Bounds on the spin states of a tetrahedron of two-orbital ions with six electrons

The cluster has eight orbitals and six electrons, with model parameters in eV:
- ions A, B, C and D: orbitals a and b at ε = 0, with b raised by 0.5; U = 5, J = 0.8
Each atom has Σ εᵢnᵢ + U Σ nᵢ↑nᵢ↓, plus Kanamori's (U − 5J/2)nᵢnⱼ − 2J Sᵢ·Sⱼ + J(c†ᵢ↑c†ᵢ↓cⱼ↓cⱼ↑ + h.c.) for each pair of its orbitals. The hopping −t Σσ (c†ᵢσ cⱼσ + h.c.) has t = 0.8 for A(a)–B(a), B(a)–C(a), C(a)–D(a), A(a)–D(a), A(a)–C(a) and B(a)–D(a); t = 0.4 for A(b)–B(b), B(b)–C(b), C(b)–D(b), A(b)–D(b), A(b)–C(b) and B(b)–D(b).

E(S) is this finite model's lowest energy with total spin S, measured from 6.2 eV, the rounded minimum without hopping. Which spin is lowest, and how much of the Hilbert space does a proof need?

Bounds are rounded outwards (lower ones down, upper ones up, after a tiny safety margin that can shift even round values). Unless stated otherwise, differences and percentages come from the printed numbers.

Write n(s) for an atom with n electrons and spin s. The atomic multiplets used below are
- A, B, C and D: 0(0) at 0; 1(1/2) at 0 and 0.5; 2(1) at 3.1; 2(0) at 4.557, 4.7 and 6.443; 3(1/2) at 11.5 and 12

Sort the states of spin S into classes by the multiplet on each atom, merging classes that differ by a symmetry of the bond pattern. If a state's parts have lengths xₖ, then ⟨H⟩ ≥ Σ fₖxₖ² − 2Σ τₖₗxₖxₗ, where fₖ is class k's atomic energy and τₖₗ, for l < k, is the norm of the hopping between two classes. So this comparison matrix's lowest eigenvalue bounds E(S) from below. H also conserves the parity of the electron count in each of {A(a), B(a), C(a), D(a)} and {A(b), B(b), C(b), D(b)}, so each parity sector can have its own matrix, and E(S) is at least the least of their bounds. Numerically a lowest state lies in (even, even) for S = 0 and 3. There the matrix has 42 classes for S = 0 and two classes for S = 3, of which the table lists the main ones. Hopping within a class lowers f by the amount shown.

class | A B C D | f | τ to earlier rows, S = 0 | τ to earlier rows, S = 3 | x² at the bound, S = 0 | true weight
1 | 2(1) 2(1) 1(1/2) 1(1/2) | 0 | 1.20 within | 0.800 within | 0.213 | 0.103
2 | 2(1) 2(1) 1(1/2) 1(1/2) | 1 | 2.40 within | 1.60 within | 0.064 | 0.590
3 | 2(1) 2(0) 1(1/2) 1(1/2) | 1.6 | 0.800 to 1, 0.566 within | no such state | 0.078 | 0.010
4 | 2(1) 2(0) 1(1/2) 1(1/2) | 1.957 | 1.40 to 1, 0.388 to 2, 0.700 to 3, 1.10 within | no such state | 0.171 | 0.051
5 | 2(1) 2(0) 1(1/2) 1(1/2) | 2.6 | 1.60 to 2, 0.194 to 4, 1.13 within | no such state | 0.025 | 0.090
6 | 2(0) 2(0) 1(1/2) 1(1/2) | 3.557 | 1.21 to 3, 1.04 to 4, 0.336 to 5, 1.31 within | no such state | 0.060 | 0.005
7 | 2(1) 2(0) 1(1/2) 1(1/2) | 3.843 | 0.776 to 1, 0.700 to 2, 0.388 to 3, 0.449 to 4, 0.350 to 5, 0.808 within | no such state | 0.052 | 0.016
8 | 2(0) 2(0) 1(1/2) 1(1/2) | 3.914 | 1.71 to 4, 0.990 to 6, 0.188 within | no such state | 0.018 | 0.008
9 | 2(1) 2(1) 2(0) 0(0) | 4.557 | 1.40 to 1, 0.388 to 2, 1.70 to 4 | no such state | 0.036 | <10⁻⁵
10 | 2(0) 2(0) 1(1/2) 1(1/2) | 5.443 | 0.672 to 3, 0.606 to 5, 0.449 to 6, 1.04 to 7, 1.09 within | no such state | 0.020 | 0.002
11 | 3(1/2) 1(1/2) 1(1/2) 1(1/2) | 5.8 | 1.39 to 1, 1.13 to 3, 1.18 to 4, 1.29 to 6, 0.655 to 7, 0.712 to 10 | no such state | 0.061 | 0.005
12 | 3(1/2) 1(1/2) 1(1/2) 1(1/2) | 11.5 + 0.5 + 0.5 + 0.5 − 6.2 = 6.8 | 2.19 to 2, 1.39 to 5, 0.415 to 8 | no such state | 0.008 | 0.057
13 | 3(1/2) 1(1/2) 1(1/2) 1(1/2) | 12 + 0.5 + 0.5 − 6.2 = 6.8 | 0.693 to 2, 0.655 to 4, 0.566 to 5, 0.712 to 6, 1.18 to 7, 0.678 to 8, 1.29 to 10 | no such state | 0.019 | 0.010
14 | 3(1/2) 2(1) 1(1/2) 0(0) | 8.4 | 1.60 to 1, 0.800 to 3, 0.350 to 4, 0.194 to 7, 1.31 to 9, 1.47 to 11, 1.32 within | no such state | 0.029 | 0.003
the rest | … | … | … | … | 0.146 | 0.050

With their entries unrounded, the whole matrices' lowest eigenvalues are at least −5.678 and −0.801. Next, keep all states below a cut in f. Alone they give an upper bound. Keeping their coupling to the rest, whose own block is replaced by floors from its comparison matrix, gives a lower bound. For S = 0 the cuts keep 36, 150, 452, 776 and 1068 of 1176 states. The last row is a verified diagonalization, and the others took 15 s in all.

method | E(0) | E(1) | E(2) | E(3)
classes by charge alone | ≥ −5.158 | ≥ −4.950 | ≥ −4.079 | ≥ −1.701
classes by multiplet | ≥ −5.678 | ≥ −6.168 | ≥ −4.813 | ≥ −1.617
classes by multiplet and parity | ≥ −5.678 | ≥ −6.168 | ≥ −4.813 | ≥ −1.617
cut at 1 eV | [−5.678, −1.299] | [−6.168, −1.299] | [−4.813, −1.299] | [−0.801, −0.799]
cut at 3 eV | [−4.877, −1.873] | [−4.749, −1.811] | [−2.517, −1.744] | [−0.801, −0.799]
cut at 6 eV | [−3.423, −2.557] | [−3.385, −2.440] | [−2.491, −2.074] | [−0.801, −0.799]
cut at 10 eV | [−3.009, −2.908] | [−2.841, −2.784] | [−2.488, −2.487] | [−0.801, −0.799]
cut at 16 eV | [−2.978, −2.965] | [−2.834, −2.824] | [−2.488, −2.487] | [−0.801, −0.799]
all states | [−2.9767, −2.9766] | [−2.8332, −2.8331] | [−2.4877, −2.4876] | [−0.8001, −0.7999]

For S = 0 the multiplet bound in the sector shown misses the last row's upper end by 2.7014 eV, or 91% of |E(0)|, which measures the gain from hopping. Making the true state's couplings between classes all negative accounts for 14% of the unrounded slack; that part is interference around loops of classes. Finer classes needn't help: for S = 0, 1 and 2, splitting the charge classes by multiplet lowers the bound. The ground state is a singlet, and the triplet is 143.4 to 143.6 meV higher. Given its upper bound, the rows down to the cut at 10 eV already exclude the other spins shown. Comparing the bounds by multiplet and parity with each other would wrongly favour S = 1.

With every hopping scaled, the bound by multiplet and parity and a numerical eigenvector give these brackets.

factor | E(0) | E(1) | E(2) | E(3) | width/|E(0)|
0.25 | [−0.532, −0.428] | [−0.567, −0.403] | [−0.484, −0.353] | [−0.20001, −0.19999] | 24%
0.5 | [−1.738, −1.090] | [−1.920, −1.007] | [−1.560, −0.814] | [−0.4079, −0.3999] | 59%
1.5 | [−10.318, −5.593] | [−11.041, −5.379] | [−8.372, −4.680] | [−2.916, −1.399] | 84%
2 | [−15.197, −8.393] | [−16.114, −8.119] | [−12.042, −6.961] | [−4.251, −2.199] | 81%